Combining N-representability conditions on a budget: 6 electrons in 6 orbitals of carbodiimide with its C–N3–H5 angle at 95°

Carbodiimide (CH₂N₂, SMILES N=C=N, with its heavy atoms numbered from the left), with its C–N3–H5 angle set to 95°. Bond lengths in Å: N1–C, C–N3 1.20. We keep 6 electrons in 6 delocalized RHF/6-31G* orbitals, named by their main parts, and freeze the other 16. Filled in the mean field: 1 = σ(C–N3), 2 = π(C–N3) + π(N1–C), 3 = π(C–N3) − π(N1–C). Empty: 4 = π*(N1–C), 5 = π*(N1–C–N3), 6 = σ*(C–N3).

H = Σ h_pq E_pq + ½ Σ (pq|rs)(E_pq E_rs − δ_qr E_ps), where E_pq = a_p†a_q + b_p†b_q, and a and b annihilate up and down electrons. Our bounds are for this finite model, defined by these rounded integrals, with h_pq = h_qp, (pq|rs) = (qp|rs) = (rs|pq) and all others zero. Repulsion integrals under 15 were replaced by their mean field. All energies are in millihartree.
h11 = −3810, h22 = −2612, h33 = −2470, h44 = −2278, h55 = −2365, h66 = −2172, h14 = −22, h16 = 36, h23 = −208, h24 = 206, h25 = 10, h34 = −248, h35 = 69, h46 = 35
(11|11) = 851, (11|22) = 508, (11|33) = 437, (11|44) = 489, (11|55) = 546, (11|66) = 762, (22|22) = 437, (22|33) = 412, (22|44) = 431, (22|55) = 454, (22|66) = 497, (33|33) = 434, (33|44) = 449, (33|55) = 429, (33|66) = 433, (44|44) = 525, (44|55) = 469, (44|66) = 489, (55|55) = 525, (55|66) = 549, (66|66) = 743
(12|12) = 54, (13|13) = 34, (14|14) = 28, (15|15) = 28, (16|16) = 159, (23|23) = 118, (24|24) = 53, (25|25) = 81, (26|26) = 25, (34|34) = 83, (35|35) = 53, (36|36) = 18, (45|45) = 19, (46|46) = 38, (56|56) = 45
(11|14) = 22, (11|16) = −36, (11|23) = 121, (11|24) = −65, (11|25) = 15, (11|34) = 89, (11|46) = −18, (22|23) = 32, (22|24) = −17, (22|34) = 17, (33|23) = −32, (33|35) = −15, (44|16) = 57, (44|23) = −41, (44|24) = −20, (44|25) = −45, (44|34) = 17, (44|35) = −35, (55|16) = 19, (55|23) = 41, (55|24) = −33, (55|25) = −17, (55|34) = 43, (55|35) = −15, (66|14) = 20, (66|16) = −47, (66|23) = 109, (66|24) = −61, (66|25) = 25, (66|34) = 85, (66|35) = 17
(12|13) = 34, (12|56) = −42, (13|56) = −32, (14|46) = 22, (15|26) = −22, (15|36) = −17, (16|23) = −54, (16|24) = −20, (16|25) = −85, (16|35) = −66, (23|24) = −36, (23|25) = 54, (23|34) = 58, (23|35) = 40, (23|46) = −18, (24|34) = −56, (25|35) = 56

What is the best lower bound on the energy E of the lowest singlet that we can find, if the conditions that we add to P, Q and G may cost 2000 in all? The variational 2-RDM (two-electron reduced density matrix) lower bound, or bootstrap, is a semidefinite program. Its unknowns are the one- and two-body moments (expectation values), and it minimizes ⟨H⟩ under conditions that the true state meets. The moments that it finds, the minimizer, need not be those of any state. They can be taken real, and averaged over spin rotations. We start with the sum rules ⟨N⟩ = 6, ⟨E_pq N⟩ = 6⟨E_pq⟩ and ⟨S²⟩ = 0, and with ⟨O†O⟩ ≥ 0 for every O that removes two electrons (the P condition), adds two (Q) or moves one (G).

For orbital 1, say, α1 = a1†a1, β1 = b1†b1, α1′ = 1 − α1, n1 = E11, m1 = 2 − n1, S1 is its spin, and z1, s1 and d1 project on zero, single and double occupation. A configuration lists the number of electrons in each orbital. The upper bound comes from a truncated configuration-interaction (CI) trial state, here multireference CISD (up to two electrons moved from 222000 or 220200), at −11099.399. Its main configurations, with their weights rounded down, are 222000 96.2%, 220200 0.69%, 211200 0.65%, 211020 0.49%, 202020 0.46%, 112011 0.35%. We build several such states with the help of full CI, which is affordable here, and pick one with a small error. Full CI also guides the search, by showing how much is left to gain. Numbers are computed in floating point unless they are called proved. Proved bounds are rounded outwards. Unproved energies and gains can be off by 1 in their last digit, as we round them so that they add up. Working uses the printed numbers, an expectation value given without working uses the unrounded moments, and a 0 may be a small number rounded.

P, Q and G give −11104.322, which leaves a gap of 4.923. We show a few of the moments, rounded, in units of 10⁻⁴. We mostly pick ones that differ a lot from the trial state's, or that a test below depends on.
moment | meaning | trial state | minimizer
d6 | σ*(C–N3) doubly occupied | 21 | 31
z1 | σ(C–N3) empty | 22 | 32
m2m3 | holes in orbital 2 times holes in orbital 3 | 127 | 606
m3n5 | holes in orbital 3 times electrons in π*(N1–C–N3) | 218 | 658
n4n5 | electrons in π*(N1–C) times electrons in π*(N1–C–N3) | 12 | 638
S1·S5 | spin correlation of σ(C–N3) and π*(N1–C–N3) | 13 | 24
E51E62 | electrons from σ(C–N3) to π*(N1–C–N3) and from orbital 2 to σ*(C–N3) | −142 | −15
Against the trial state, the minimizer changes the terms of H that move no electrons by +7.44. Among the others, it saves most on moving two electrons from σ(C–N3) and orbital 2 to π*(N1–C–N3) and σ*(C–N3) (−1.87), then a pair from orbital 2 to orbital 3 (−1.41), then a pair from σ(C–N3) to σ*(C–N3) (−1.23).
With K = n4 + n5 + n6 electrons excited, ⟨K(K − 1)⟩/⟨K⟩ would be 1 for double excitations alone. It is 1.01 in the trial state and 2.72 in the minimizer, whose excitations come in larger bunches.

Erdahl's T1 condition is ⟨O†O + OO†⟩ ≥ 0 for any sum O of products of three annihilators. The three-body terms cancel. T2 is like T1, but for products of a creator followed by two annihilators. The negative eigenvalues of the whole T1 matrix, over spin orbitals, add up to −1742 in those units, with most weight on products of the orbitals 235 (10%), 244 (9%), 234 (8%) and 355 (8%). Those of T2 add up to −10435, led by 4†35 (6%), 5†24 (5%), 3†24 (5%) and 2†35 (4%).

To find the numbered tests, we scan thousands of simple inequalities at the minimizer, and pick a few that it breaks, favouring short ones with a large estimated gain.

(1) The spin of σ*(C–N3) can't pair fully with σ(C–N3) and π*(N1–C–N3) at once. They have spin j ≤ 1, and its product with a spin ½ is at least −(j + 1)/2. So S6·(S1 + S5) ≥ −s6.
⟨s6 + S1·S6 + S5·S6⟩ = 61 + (−39) + (−32) = −10, which is impossible. The trial state gives 1.7.

(2) The spin of π*(N1–C–N3) can couple to σ(C–N3) only while that holds one electron, and S1·S5 is −¾ in a singlet and ¼ in a triplet. So S1·S5 ≤ ¼ s1.
⟨¼ s1 − S1·S5⟩ = ¼(57) − 24 = −9.75, which is impossible. The trial state gives 1.6.

(3) W = S1·S6 − S1·S5 vanishes unless σ(C–N3) has an unpaired electron. If only orbital 6 has one too, W ≥ −¾, and if only 5 has, W ≥ −¼. If both have, W is 0 in the quartet and ±½√3 in the doublets. So, rounding down, W ≥ −⅞ s1.
⟨⅞ s1 + S1·S6 − S1·S5⟩ = ⅞(57) + (−39) − 24 ≈ −13.1, which is impossible. The trial state gives 2.8.

(4) This tests the amplitude for moving two electrons from orbitals 2 and 3 to π*(N1–C) with the T1 operators u = a2b3a5, v = b2a3a5 and w = a4b4a5, writing (u,v) for ⟨u†v + vu†⟩.
(u,u) = ⟨α2β3α5 + α2′β3′α5′⟩ = ⟨½ n5 + ¼ m2m3 − ¼ m2n5 − ¼ m3n5 − ⅓ S2·S3 + ⅓ S2·S5 − ⅓ S3·S5⟩ = ½(372) + ¼(606) − ¼(656) − ¼(658) − ⅓(1) + ⅓(−24) − ⅓(−15) ≈ 5.7
(v,v) = ⟨β2α3α5 + β2′α3′α5′⟩ = ⟨½ n5 + ¼ m2m3 − ¼ m2n5 − ¼ m3n5 − ⅓ S2·S3 − ⅓ S2·S5 + ⅓ S3·S5⟩ = ½(372) + ¼(606) − ¼(656) − ¼(658) − ⅓(1) − ⅓(−24) + ⅓(−15) ≈ 11.7
(w,w) = ⟨α4β4α5 + α4′β4′α5′⟩ = ⟨1 − n4 − ½ n5 + d4 + ½ n4n5⟩ = 10000 − 386 − ½(372) + 188 + ½(638) = 9935
(u,v) = ⟨−a2†b3†b2a3⟩ = ⟨⅔ S2·S3⟩ = ⅔(1) ≈ 0.7
(u,w) = ⟨a4†b4†b3a2⟩ = ⟨½ E42E43⟩ = ½(1237) = 618.5
(v,w) = ⟨−a4†b4†b2a3⟩ = ⟨−½ E42E43⟩ = −½(1237) = −618.5
For O = 8u − 7v − w, (O,O) = 64(5.7) + 49(11.7) + 9935 − 112(0.7) − 16(618.5) + 14(−618.5) ≈ −7760, which is impossible. The trial state gives 7541.

Braces limit O to some orbitals. Three sets in braces give the orbitals for each of O's three factors. Doublet or quartet limits O to that spin. We can ask that a few orbitals have a positive reduced density matrix, with only the electron numbers and spins that the other orbitals can complete. Its higher moments are new unknowns, shared with any other condition on those orbitals.
A condition's cost is its number of Lagrange multipliers: one for an equation or inequality, and r(r + 1)/2 for each spin block with r rows, which makes 2034 for P, Q and G. Its least eigenvalue is that of its matrix at the current minimizer, in the moments' units, with a row for each distinct product of operators. Its gain is the rise in the bound when we add it and solve again. A density matrix has a row for each allowed state. Higher moments are chosen to make the least eigenvalue as large as possible, even where kept conditions share them.
These are the candidates, each tried on its own. Some come from the tests. The others are of types drawn at random, with any orbitals picked from many choices for a large estimated gain, at this minimizer or at the one with another candidate added.
condition | cost | least eigenvalue | gain
(a) (2) for every choice of orbitals | 30 | – | 0.128
(b) density matrix of {2,3,4} | 105 | −15 | 1.124
(c) T1 on {2,3,4,5} | 220 | −139 | 0.981
(d) density matrices of {1,5,6}, {2,3,4}, {2,3,5} and {3,4,5} | 420 | −16 | 2.115
(e) T2 on {2,3,4} | 423 | −216 | 0.869
(f) T2 on {1,2,3,5,6}†{6}{1,2,5} | 585 | −18 | 0.819
(g) T1 on {2,3,4,5,6} | 875 | −143 | 1.465
(h) quartet T2 on {1,2,3,5,6} | 1275 | −116 | 1.980

Do the gains add? We try some pairs.
conditions | cost | sum of their gains | gain together
(a) and (c) | 250 | 1.109 | 1.083
(a) and (d) | 450 | 2.243 | 2.116
(a) and (h) | 1305 | 2.108 | 1.980
(b) and (c) | 325 | 2.105 | 1.673
(b) and (d) | 525 | 3.239 | 2.115
(c) and (d) | 640 | 3.096 | 2.178
(c) and (e) | 643 | 1.850 | 1.422
(d) and (f) | 1005 | 2.934 | 2.428
(d) and (h) | 1695 | 4.095 | 2.990
(e) and (g) | 1298 | 2.334 | 1.876
(f) and (g) | 1460 | 2.284 | 2.074
(f) and (h) | 1860 | 2.799 | 1.980
Of these pairs, (b) and (d) overlap most, by 1.124. No pair gains much more than its parts.

These are all the combinations that fit the budget and leave no room for another candidate.
conditions | cost | sum of their gains | gain together
(a), (b), (c), (d), (e) and (f) | 1783 | 6.036 | 2.456
(a), (b), (c), (d) and (g) | 1650 | 5.813 | 2.515
(a), (b), (c), (e) and (g) | 1653 | 4.567 | 2.137
(a), (b), (c), (f) and (g) | 1815 | 4.517 | 2.677
(a), (b), (c) and (h) | 1630 | 4.213 | 2.967
(a), (b), (d), (e) and (g) | 1853 | 5.701 | 2.515
(a), (b), (d) and (h) | 1830 | 5.347 | 2.990
(a), (b), (e) and (h) | 1833 | 4.101 | 2.943
(a), (b), (f) and (h) | 1995 | 4.051 | 2.943
(a), (c), (d), (e) and (g) | 1968 | 5.558 | 2.515
(a), (c), (d) and (h) | 1945 | 5.204 | 3.009
(a), (c), (e) and (h) | 1948 | 3.958 | 2.793
(a), (d), (f) and (g) | 1910 | 4.527 | 2.731
(a), (e), (f) and (g) | 1913 | 3.281 | 2.520
(b), (d), (f) and (g) | 1985 | 5.523 | 2.731
(b), (e), (f) and (g) | 1988 | 4.277 | 2.677
We keep (a), (c), (d) and (h). Adding up the separate gains would have chosen (a), (b), (c), (d), (e) and (f), and lost 0.553.

The gap is now 1.914. What is still wrong with the minimizer?
moment | meaning | trial state | minimizer
m1n4 | holes in σ(C–N3) times electrons in π*(N1–C) | 9 | 66
m1n6 | holes in σ(C–N3) times electrons in σ*(C–N3) | 141 | 162
n4n6 | electrons in π*(N1–C) times electrons in σ*(C–N3) | 5 | 68
E21² | a pair from σ(C–N3) to orbital 2 | 32 | 40
E61E52 | electrons from σ(C–N3) to σ*(C–N3) and from orbital 2 to π*(N1–C–N3) | 1083 | 1133
Against the trial state, the minimizer changes the terms of H that move no electrons by +4.30. Among the others, it saves most on moving two electrons from σ(C–N3) and orbital 2 to π*(N1–C–N3) and σ*(C–N3) (−1.01), then a pair from σ(C–N3) to σ*(C–N3) (−0.85), then two electrons from σ(C–N3) and orbital 3 to π*(N1–C–N3) and σ*(C–N3) (−0.54).
⟨K(K − 1)⟩/⟨K⟩ is 1.24, against 1.01 in the trial state.

The negative eigenvalues of T1 add up to −217, led by 345 (8%), 126 (7%), 134 (7%) and 256 (6%). Those of T2 add up to −864, led by 6†34 (4%), 4†16 (4%), 6†45 (3%) and 1†34 (3%).

(5) This tests the amplitude for moving a pair from σ(C–N3) to orbital 2 with the T1 operators u = a1b1a6, v = a2b2a6 and w = a1b1a4.
(u,u) = ⟨α1β1α6 + α1′β1′α6′⟩ = ⟨½ n6 + z1 − ½ m1n6⟩ = ½(116) + 25 − ½(162) = 2
(v,v) = ⟨α2β2α6 + α2′β2′α6′⟩ = ⟨½ n6 + z2 − ½ m2n6⟩ = ½(116) + 83 − ½(74) = 104
(w,w) = ⟨α1β1α4 + α1′β1′α4′⟩ = ⟨½ n4 + z1 − ½ m1n4⟩ = ½(354) + 25 − ½(66) = 169
(u,v) = ⟨a2†b2†b1a1⟩ = ⟨½ E21²⟩ = ½(40) = 20
(u,w) = ⟨a6†a4 − a6†a4α1′ − a6†a4β1′⟩ = ⟨½ E64 − ½ E64m1⟩ = ½(15) − ½(−12) = 13.5
(v,w) = 0
For O = 18u − 3v − w, (O,O) = 324(2) + 9(104) + 169 − 108(20) − 36(13.5) + 6(0) = −893, which is impossible. The trial state gives 337.

T2′ extends T2 by letting each of its two squares add its own single annihilators, on any of the same orbitals, to O.
Leaving out each addition in turn would lose 0.000, 0.019, 0.755 and 0.831. So (2) for every choice of orbitals could now be dropped. For comparison, P, Q and G would leave 2.081 with all of T1 at a cost of 2695, or 0.899 with all of T2′ at a cost of 30201.

For the conditions that we kept, the Lagrange multipliers write H as a constant plus terms with nonnegative expectation values (a sum-of-squares certificate, too long to print). Rounding them and the trial state, checking in exact arithmetic and rounding the result outwards proves −11101.313 ≤ E ≤ −11099.398.
Evaluating the certificate in the trial state shows where the remaining gap is, rounded so as to add up: 0.131 in P, 0.136 in Q, 1.150 in G, 0.052 in T1 on {2,3,4,5}, 0.165 in the density matrices of {1,5,6}, {2,3,4}, {2,3,5} and {3,4,5} and 0.280 in quartet T2 on {1,2,3,5,6}. The other condition has under 0.001. Full CI gives −11100.231, so 0.832 of the gap is the trial state's own error.